A Delsarte–Yudin test of 4 mutually unbiased real bases in dimension 16 as a ground state of 1/(r² + 1)² on ℝP¹⁵

N = 64 undirected axes in ℝ¹⁶ act as classical particles. Two at an angle θ have the distance r = sin θ. The energy E sums 1/(r² + 1)² over all 2016 pairs, and E₀ is its minimum. The candidate is 4 of the 9 mutually unbiased bases that are known to exist here.

Bounds are rounded outwards (lower ones down, upper ones up). Unlike other decimals, differences from a bound (also as percentages) use its printed value.

A vector is orthogonal to the 15 others of its basis, and has squared overlap 1/16 with the 48 in other bases.

With t = cos²θ, a pair has f(t) = 1/(2 − t)². The zonal polynomials of ℝP¹⁵ are P₁ = (16t − 1)/15, P₂ = (120t² − 36t + 1)/85, P₃ = (704t³ − 440t² + 60t − 1)/323, … Decimals are calculated from unrounded values, and then rounded.
t | partners n | f | P₁ | P₂ | P₃
0 | 15 | 1/4 | −1/15 | 1/85 | −1/323
1/16 | 48 | 256/961 | 0 | −5/544 | 77/20672
So E/N = ½ Σ n f = 63567/7688. The candidate's structure factors S_k = 1 + Σ n P_k are S₁ = 0, S₂ = 25/34, S₃ = 77/68, so it's a 1-design. Any configuration's S_k are sums of squares, and for h = Σ c_k P_k,
2E/N = 64c₀ − h(1) + Σ n (f − h) + Σ_(k≥1) c_k S_k.
A bound needs h ≤ f and c₁, c₂, … ≥ 0.

Interpolating f at its own 0, 1/16, 1/16 gives Newton coefficients 1/4, 252/961, 6080/29791, and h = 95707/357492 + (17355/59582) P₁ + (12920/89373) P₂. It proves E₀/N ≥ 8.21519, and misses the candidate by (c₂S₂)/2 ≈ 0.053.

With S₁ = 0 the 63 partners have the mean t = 1/21, so Jensen's inequality suggests a tangent there. At t = 1/21, f = 441/1681 and f′ = 18522/68921, so the tangent is h = 146853/551368 + (138915/551368) P₁. The slack f − h = (441/68921)(t − 1/21)²(125 − 42t)/(2 − t)² is nonnegative on [0, 1). Hence E₀/N ≥ (64c₀ − h(1))/2 = (64 × 146853/551368 − 35721/68921)/2, and
8.26383 ≤ E₀/N ≤ 8.26835.

These bounds differ by 0.00452, which is 2.6% of the 0.173 saved over random positions. Of the slack, 75.4% comes from t = 0 and 24.6% from t = 1/16. The candidate is not a ground state: numerical descent reaches a verified E/N ≤ 8.26659, which is below the candidate's E/N by 0.00175, or 39% of the gap. So 8.26383 ≤ E₀/N ≤ 8.26659.